A particle in a polyiamond of 23 triangles

·· ·· ·· ·· ▲A ·· ·· ·· ··
·· ·· ▼B ▲C ▼D ▲E ▼F ▲G ▼H
·· ·· ▲I ▼J ▲K ▼L ▲M ▼N ··
▼O ▲P ▼Q ▲R ▼S ▲T ▼U ▲V ··
·· ·· ·· ·· ·· ▼W ·· ·· ··

These equilateral triangles of side 1 are joined along their common edges. Bound the lowest eigenvalue λ₁ of the continuum −∇² with hard walls. Where is the particle?

Bounds are rounded outwards (lower ones down, upper ones up), and the tabulated levels μ are rounded down. Gaps come from the printed bounds.

The area is 23√3/4, so Faber–Krahn gives λ₁ ≥ 1.824. Along the three lattice directions, chord lengths ℓ are at most (4, 4, 4) in C, D, T and U; (4, 4, 3) in E, J, M and S; (4, 3, 3) in K and L. Each chord costs at least π²/ℓ², |∇ψ|² is 2/3 of the three squared derivatives' sum, and no triangle, listed or not, has a smaller Σ1/ℓ² than the first, so λ₁ ≥ (2π²/3)(1/16 + 1/16 + 1/16) ≥ 1.233.

Crouzeix–Raviart functions are linear on each triangle and match only at edge midpoints. Their lowest level μ obeys μu = 16u − 4s, where s sums u over the other edges of an edge's two triangles. By Collatz–Wielandt, the largest s/u for any positive u on the 26 inner edges bounds μ from below:

edge | u | s | s/u ≤
AD | 32 | 52 + 59 = 111 | 3.469
BC | 32 | 52 + 59 = 111 | 3.469
CD | 52 | 32 + 32 + 59 + 59 = 182 | 3.500
CJ | 59 | 32 + 52 + 46 + 77 = 207 | 3.509
DE | 59 | 32 + 52 + 46 + 77 = 207 | 3.509
EF | 46 | 59 + 77 + 24 = 160 | 3.479
EL | 77 | 59 + 46 + 88 + 77 = 270 | 3.507
FG | 24 | 46 + 14 + 24 = 84 | 3.500
GH | 14 | 24 + 24 = 48 | 3.429
GN | 24 | 24 + 14 + 46 = 84 | 3.500
IJ | 46 | 59 + 25 + 77 = 161 | 3.500
IQ | 25 | 46 + 16 + 25 = 87 | 3.480
JK | 77 | 59 + 46 + 88 + 77 = 270 | 3.507
KL | 88 | 77 + 77 + 77 + 77 = 308 | 3.500
KS | 77 | 77 + 88 + 46 + 59 = 270 | 3.507
LM | 77 | 77 + 88 + 46 + 59 = 270 | 3.507
MN | 46 | 24 + 77 + 59 = 160 | 3.479
MU | 59 | 77 + 46 + 52 + 32 = 207 | 3.509
OP | 5 | 16 | 3.200
PQ | 16 | 25 + 5 + 25 = 55 | 3.438
QR | 25 | 25 + 16 + 46 = 87 | 3.480
RS | 46 | 77 + 25 + 59 = 161 | 3.500
ST | 59 | 77 + 46 + 52 + 32 = 207 | 3.509
TU | 52 | 59 + 59 + 32 + 32 = 182 | 3.500
TW | 32 | 59 + 52 = 111 | 3.469
UV | 32 | 59 + 52 = 111 | 3.469

So μ ≥ 16 − 4×207/59 = 116/59, from CJ, DE, MU and ST. Liu's bound 1/λ₁ ≤ 1/μ + (0.1893h)² allows for what such functions miss on triangles of side h. With h = 1 it gives λ₁ ≥ 1.836. From above, take a continuous piecewise linear ψ with these values on the lattice with h = 1/2, where dots lie on the wall:

                     ·
                   ·   ·
         ·   ·   ·   4   ·   ·   ·   ·   ·
           ·   4   9  11   9   6   2   ·
             ·  11  17  17  13   6   ·
           ·   9  17  20  17   9   ·
 ·   ·   ·   6  13  17  17  11   ·
   ·   0   2   6   9  11   9   4   ·
     ·   ·   ·   ·   ·   4   ·   ·   ·
                       ·   ·
                         ·

With Σψ² = 3658 and Σψψ′ = 9300 over neighbouring pairs, λ₁ ≤ 32(10974 − 9300)/(10974 + 9300) ≤ 2.643. On finer meshes, the same two methods give:

h | edges | μ | lower | upper | gap/upper | time
1/2 | 121 | 2.2917 | 2.245 | 2.637 | 15% | 7 ms
1/4 | 518 | 2.3838 | 2.371 | 2.492 | 4.9% | 10 ms
1/8 | 2140 | 2.414 | 2.410 | 2.449 | 1.6% | 30 ms
1/16 | 8696 | 2.424 | 2.423 | 2.436 | 0.53% | 0.3 s (also bounding λ₂ to λ₅)

Given λ₂ ≥ 5.68 from the last mesh, Lehmann–Goerisch with 2405 quartic functions narrows this to 2.429432 ≤ λ₁ ≤ 2.429466.

From the largest down, the probabilities in the best trial state, and in brackets those of the Crouzeix–Raviart eigenvector at h = 1 (both uncertified), are K 17.4% (14.9%), L 17.4% (14.9%), J 9.0% (8.8%), S 9.0% (8.8%), E 8.9% (8.7%), M 8.9% (8.7%), C 4.4% (5.4%), T 4.4% (5.4%), D 4.4% (5.4%), U 4.4% (5.4%), I 2.0% (2.1%), R 2.0% (2.1%) and the other eleven together 7.8% (9.4%).